Testing second-order perturbation theory for a linear rotor in an axial field

(a) A linear rotor has H = L² + V with V = −(1/2) cos θ − 6 cos²θ, in units of its rotational constant. E₀ is its lowest energy. Let C be the energy through second order in P = V. First order is too high and the second-order term is negative, which suggests E₀ ≥ C. Prove or refute this.
(b) As in (a), with V = −cos θ − 6 cos²θ.
(c) As in (a), with V = −3 cos θ − 6 cos²θ.

Bounds are rounded outwards (lower ones down, upper ones up), and in the proof C is rounded towards E₀. Gaps and percentages come from the rounded numbers as printed.

(a) The ground state has no node, so work among functions of θ alone. Here ∇²ψ = ψ″ + ψ′ cot θ, with weight sin θ. With c = cos θ ∈ [−1, 1], V = −6c² − c/2.

Without P = −6c² − c/2 the state is φ = 1, at energy 0. Averaging over the normalized measure, ⟨cⁿ⁺²⟩/⟨cⁿ⟩ = (n + 1)/(n + 3) and odd moments vanish, so ⟨c²⟩ = 1/3 and ⟨c⁴⟩ = 1/5. Then the first order is ⟨−6c² − c/2⟩ = −2. The correction gφ solves −∇²g = 6c² + c/2 − 2, and matching powers gives g = c² + c/4. The second order is
  ⟨g(P + 2)⟩ = ⟨−6c⁴ − 2c³ + 15c²/8 + c/2⟩ = −6/5 + 5/8 = −23/40
so C = −2 − 23/40 = −103/40 > −2.58.

Take ψ = 1 + c + 2c², so that ψ′ = (−4c − 1) sin θ. Averaging over the normalized measure, ⟨cⁿ⁺²⟩/⟨cⁿ⟩ = (n + 1)/(n + 3) and odd moments vanish, so ⟨c²⟩ = 1/3, ⟨c⁴⟩ = 1/5 and ⟨c⁶⟩ = 1/7. Then
  norm = ⟨4c⁴ + 4c³ + 5c² + 2c + 1⟩ = 4/5 + 5/3 + 1 = 52/15
  kinetic = ⟨−16c⁴ − 8c³ + 15c² + 8c + 1⟩ = −16/5 + 5 + 1 = 14/5
  potential = ⟨−24c⁶ − 26c⁵ − 32c⁴ − 29c³/2 − 7c² − c/2⟩ = −24/7 − 32/5 − 7/3 = −1277/105
and E₀ ≤ (14/5 − 1277/105)/(52/15) = −983/364 < −2.70. That is less than C, so the claim is false.

A valid lower bound. For real W(θ), integrating ‖ψ′ + Wψ‖² by parts gives H = A†A + U, with A = d/dθ + W and U = V + div W − W², where div W = W′ + W cot θ. As A†A ≥ 0, E₀ ≥ inf U, and a number lies under U if the difference can be written with no negative term. With W = ac sin θ, U = a²c⁴ + (−a² + 3a − 6)c² − c/2 − a, and inf U is largest near a = 1.83. For W = 2c sin θ,
  div W = 6c² − 2 and W² = 4c² − 4c⁴
  U = 4c⁴ − 4c² − c/2 − 2
  U + 27/8 = 4c⁴ − 4c² − c/2 + 11/8 = 4(c² − 11/20)² + (2/5)(c − 5/8)² + 7/800 ≥ 0
so E₀ ≥ −27/8 > −3.38.

So −3.38 ≤ E₀ ≤ −2.70, a gap of 18% of the zero-point energy (3.75). Numerically (uncertified) E₀ ≈ −2.746. On the same scale the lower bound misses it by 17%, and the upper by 1.2%. C = −2.575 lies above the numerical E₀ by 4.6% of that scale.

(b) With c = cos θ ∈ [−1, 1], V = −6c² − c.

Without P = −6c² − c the state is φ = 1, at energy 0. Averaging over the normalized measure, ⟨cⁿ⁺²⟩/⟨cⁿ⟩ = (n + 1)/(n + 3) and odd moments vanish, so ⟨c²⟩ = 1/3 and ⟨c⁴⟩ = 1/5. Then the first order is ⟨−6c² − c⟩ = −2. The correction gφ solves −∇²g = 6c² + c − 2, and matching powers gives g = c² + c/2. The second order is
  ⟨g(P + 2)⟩ = ⟨−6c⁴ − 4c³ + 3c²/2 + c⟩ = −6/5 + 1/2 = −7/10
so C = −2 − 7/10 = −27/10 = −2.7.

Take ψ = 1 + 2c + 2c², so that ψ′ = (−4c − 2) sin θ. Averaging over the normalized measure, ⟨cⁿ⁺²⟩/⟨cⁿ⟩ = (n + 1)/(n + 3) and odd moments vanish, so ⟨c²⟩ = 1/3, ⟨c⁴⟩ = 1/5 and ⟨c⁶⟩ = 1/7. Then
  norm = ⟨4c⁴ + 8c³ + 8c² + 4c + 1⟩ = 4/5 + 8/3 + 1 = 67/15
  kinetic = ⟨−16c⁴ − 16c³ + 12c² + 16c + 4⟩ = −16/5 + 4 + 4 = 24/5
  potential = ⟨−24c⁶ − 52c⁵ − 56c⁴ − 32c³ − 10c² − c⟩ = −24/7 − 56/5 − 10/3 = −1886/105
and E₀ ≤ (24/5 − 1886/105)/(67/15) = −1382/469 < −2.94. That is less than C, so the claim is false.

A valid lower bound. With W = (bc + a) sin θ, U = b²c⁴ + 2abc³ + (a² − b² + 3b − 6)c² + (−2ab + 2a − 1)c − a² − b, and inf U is largest near a = 0.616 and b = 1.39. For W = (3c/2 + 1/2) sin θ,
  div W = 9c²/2 + c − 3/2 and W² = −9c⁴/4 − 3c³/2 + 2c² + 3c/2 + 1/4
  U = 9c⁴/4 + 3c³/2 − 7c²/2 − 3c/2 − 7/4
  U + 57/16 = 9c⁴/4 + 3c³/2 − 7c²/2 − 3c/2 + 29/16 = (9/4)(c² + c/3 − 5/6)² + (1/4)(1 − c) ≥ 0
so E₀ ≥ −57/16 > −3.57.

So −3.57 ≤ E₀ ≤ −2.94, a gap of 16% of the zero-point energy (3.95). Numerically (uncertified) E₀ ≈ −3.046. On the same scale the lower bound misses it by 13%, and the upper by 2.7%. C = −2.7 lies above the numerical E₀ by 8.8% of that scale.

(c) With c = cos θ ∈ [−1, 1], V = −6c² − 3c.

Without P = −6c² − 3c the state is φ = 1, at energy 0. Averaging over the normalized measure, ⟨cⁿ⁺²⟩/⟨cⁿ⟩ = (n + 1)/(n + 3) and odd moments vanish, so ⟨c²⟩ = 1/3 and ⟨c⁴⟩ = 1/5. Then the first order is ⟨−6c² − 3c⟩ = −2. The correction gφ solves −∇²g = 6c² + 3c − 2, and matching powers gives g = c² + 3c/2. The second order is
  ⟨g(P + 2)⟩ = ⟨−6c⁴ − 12c³ − 5c²/2 + 3c⟩ = −6/5 − 5/6 = −61/30
so C = −2 − 61/30 = −121/30 > −4.04.

Take ψ = 1 + 3c + 3c², so that ψ′ = (−6c − 3) sin θ. Averaging over the normalized measure, ⟨cⁿ⁺²⟩/⟨cⁿ⟩ = (n + 1)/(n + 3) and odd moments vanish, so ⟨c²⟩ = 1/3, ⟨c⁴⟩ = 1/5 and ⟨c⁶⟩ = 1/7. Then
  norm = ⟨9c⁴ + 18c³ + 15c² + 6c + 1⟩ = 9/5 + 5 + 1 = 39/5
  kinetic = ⟨−36c⁴ − 36c³ + 27c² + 36c + 9⟩ = −36/5 + 9 + 9 = 54/5
  potential = ⟨−54c⁶ − 135c⁵ − 144c⁴ − 81c³ − 24c² − 3c⟩ = −54/7 − 144/5 − 8 = −1558/35
and E₀ ≤ (54/5 − 1558/35)/(39/5) = −1180/273 < −4.32. That is less than C, so the claim is false.

A valid lower bound. With W = (bc + a) sin θ, U = b²c⁴ + 2abc³ + (a² − b² + 3b − 6)c² + (−2ab + 2a − 3)c − a² − b, and inf U is largest near a = 1.55 and b = 0.693. For W = (3c/4 + 3/2) sin θ,
  div W = 9c²/4 + 3c − 3/4 and W² = −9c⁴/16 − 9c³/4 − 27c²/16 + 9c/4 + 9/4
  U = 9c⁴/16 + 9c³/4 − 33c²/16 − 9c/4 − 3
  U + 119/25 = 9c⁴/16 + 9c³/4 − 33c²/16 − 9c/4 + 44/25 = (c − 4/5)²[(c + 1)(9c/16 + 207/80) + 3/100] + (53/625 − 39c/500) ≥ 0
so E₀ ≥ −119/25 = −4.76.

So −4.76 ≤ E₀ ≤ −4.32, a gap of 9.8% of the zero-point energy (4.49). Numerically (uncertified) E₀ ≈ −4.512. On the same scale the lower bound misses it by 5.5%, and the upper by 4.3%. C ≈ −4.033 lies above the numerical E₀ by 11% of that scale.